Freezing one spin at a time: a lower bound for a ring of 12 sites in the attractive Hubbard model

The 12 sites have one orbital each, and the 12 bonds are 1–2–…–12 and 1–12. The Hamiltonian is H = −t Σ hᵢⱼ + U Σ nᵢ↑nᵢ↓, where hᵢⱼ = Σσ (c†ᵢσ cⱼσ + h.c.) hops along a bond. Here t = 1 and U = −2, so energies are in units of t.

We bound E₀, the lowest energy of this finite lattice model with six electrons, from below using only 12×12 matrices.

Bounds are rounded outwards (lower ones down, upper ones up), unless marked “about”. Gaps and percentages come from the printed numbers.

The one-electron levels are ±2, ±1.732 (twice), ±1 (twice) and 0 (twice), so six free electrons close a shell below a gap of 0.732. Minimizing the one-body part and the interaction separately gives about −16.93. From above, the best determinant found gives −12.428 and a Lanczos vector of spin 0 over 48,400 determinants gives E₀ ≤ −13.041, a correlation energy of 0.613.

Every multiplet has a state with three electrons of each spin. Write H = H↑ + H↓, where H↑ has the up spins' one-body terms and half of the interaction. The down electrons don't move in H↑ (a Falicov–Kimball model), so its minimum is found by freezing them on three sites, lowering those by 1, and filling the lowest three levels. H↓ has the same minimum. There are 220 patterns, in 12 symmetry classes, and all were bounded in interval arithmetic in <0.01 s. These are the lowest eight and the highest two. A bond is cut if just one of its ends holds a frozen electron.

frozen on | equivalent patterns | bonds cut | moving electrons there | energy ≥
{1, 5, 9} | 4 | 6 | 1.53 | −6.5965
{1, 4, 8} | 24 | 6 | 1.52 | −6.5732
{1, 4, 7} | 12 | 6 | 1.49 | −6.5401
{1, 2, 5} | 24 | 4 | 1.33 | −6.5184
{1, 3, 8} | 12 | 6 | 1.43 | −6.5139
{1, 2, 6} | 24 | 4 | 1.32 | −6.5108
{1, 3, 7} | 24 | 6 | 1.42 | −6.5059
{1, 2, 7} | 24 | 4 | 1.31 | −6.4949
{1, 2, 3} | 12 | 2 | 1.26 | −6.4619
{1, 3, 5} | 12 | 6 | 1.26 | −6.4542

With {1, 5, 9} frozen, the filled levels are −2.343 and −2.127 (twice), and the next is −1.197. No pattern cuts more than its six bonds. Before rounding, the filled levels add up to the table's first energy, so E₀ ≥ 2×(−6.5965) = −13.1930. That closes 96% of the distance from −16.93 to the upper bound and leaves 25% of the correlation energy. A term Σ wᵢ(nᵢ↑ − nᵢ↓) can be moved from one half to the other, but all sites are equivalent and the bound is concave in w, so that gains nothing. For other U and electron numbers N the same steps give:

U | N | a lowest pattern at w = 0 | bonds cut | E₀ ≥ | E₀ ≤ (determinant)
−4 | 6 | {1, 5, 9} | 6 | −16.934 | −15.106
0.5 | 6 | {1, 5, 9} | 6 | −10.593 | −10.553
2 | 6 | {1, 2, 3} | 2 | −9.996 | −9.428
4 | 6 | {1, 2, 3} | 2 | −9.735 | −8.180
8 | 6 | {1, 2, 3} | 2 | −9.579 | −7.465
16 | 6 | {1, 2, 3} | 2 | −9.492 | −7.464
−2 | 2 | {1} | 2 | −4.478 | −4.181
−2 | 4 | {1, 7} | 4 | −8.898 | −8.278
−2 | 8 | {1, 4, 7, 10} | 8 | −16.973 | −15.771
−2 | 10 | {1, 3, 5, 8, 10} | 10 | −20.172 | −19.094
−2 | 12 | {1, 3, 5, 7, 9, 11} | 12 | −22.807 | −21.337